A one-dimensional cluster ABC with contact forces

The real line holds one particle A of mass 1, one particle B of mass 1 and a fixed centre C. H = Σpᵢ²/2mᵢ + Σgᵢⱼδ(xᵢ − xⱼ) over three pairs (ħ = 1), where g(AB) = 1, g(AC) = −2 and g(BC) = −1. Is ABC stable, and where is the bottom E of its spectrum?

Decimal bounds, including those on the margin of stability, are rounded outwards (lower ones down, upper ones up). Percentages come from the printed bounds.

A pair of reduced mass μ has the cusp exp(−κ|x|), with κ = −μg: κ(AB) = −1 × 1/2 = −1/2, κ(AC) = 2 × 1 = 2 and κ(BC) = 1 × 1 = 1. So AC is bound at −½ × 2 × 2 = −2 and BC is bound at −½ × 1 × 1 = −1/2.

Share each particle's kinetic energy equally among its attractive pairs (one for A, one for B), which then have reduced masses μ(AC) = 1 and μ(BC) = 1. Dropping the AB repulsion leaves E ≥ −Σμg²/2 = −5/2 = −2.5000.

Barta: E is at least the least Hψ/ψ of any positive ψ. The product ψ of the three cusps cancels every δ, and decays in each gap at the rate a = Σκ of the pairs spanning it. With vᵢ = −∂ᵢ ln ψ/mᵢ, the three orderings up to reflection have
ordering | a | v | Hψ/ψ = −Σ½mv² | probability
ABC | 3/2, 3 | −3/2, −3/2, 0 | −9/8 − 9/8 = −9/4 | 1/10
ACB | 3/2, 1/2 | −3/2, 0, 1/2 | −9/8 − 1/8 = −5/4 | 3/5
BAC | 1/2, 3 | −1/2, −5/2, 0 | −1/8 − 25/8 = −13/4 | 3/10
The least value, in BAC, proves E ≥ −13/4 = −3.2500. The probabilities go as 1/Πa, and averaging gives E ≤ −39/20 = −1.9500.

The v need not be a gradient. Squaring ∂ᵢ + mᵢvᵢ proves E ≥ −max Σ½mv² whenever the separation speeds of two neighbours, before and after their exchange, add up to at least −2g: −2 for AB, 4 for AC and 2 for BC. The centre C keeps v = 0. The optimum rounds to this, with v reversed and negated in mirror images.
ordering | v | Σ½mv²
ABC | −1.32, −1.54, 0 | 2.057
ACB | −1.98, 0, 0.46 | 2.066
BAC | −0.24, −2.02, 0 | 2.069
In ACB, for instance, AC has 1.98 + 2.02 = 4 with CAB and CB has 0.46 + 1.54 = 2 with ABC. Hence E ≥ −2.069.

For an upper bound, let the rate in a gap depend freely on the two groups that it separates: a = 1.8 for A–BC, 0.35 for B–AC and 2.5 for C–AB.
ordering | probability | v | Σ½mv² | contacts Σga
ABC | 0.0753 | −1.8, −0.7, 0 | 1.865 | 1.8 − 2.5 = −0.7
ACB | 0.5376 | −1.8, 0, 0.35 | 1.681 | −3.6 − 0.35 = −3.95
BAC | 0.3871 | −0.35, −2.15, 0 | 2.373 | 0.35 − 5 = −4.65
The unrounded entries give E ≤ −2.0136, and sums of 3, 8 and 24 such functions give −2.0301, −2.0389 and −2.0404 (0.60 s).

Against E ≤ −2.0404, relative gaps are 23% for shared kinetic energy, 59% for Barta and 1.3% for the unrounded v, whose bound is −2.0666 (8 ms). Dropping the AB repulsion lowers that to −2.500. Uncertified, the optimum's multipliers (and the trial state) give probability 0.491 (0.516) to ACB, 0.431 (0.413) to BAC and 0.078 (0.071) to ABC, while ⟨δ⟩ is 0.21 (0.23) for AB, 1.95 (1.96) for AC and 0.45 (0.39) for BC.

Thresholds are −2 for B + AC, −1/2 for A + BC and 0 for C + AB. So ABC is stable, by at least 0.0404 and at most 0.0666, against B + AC.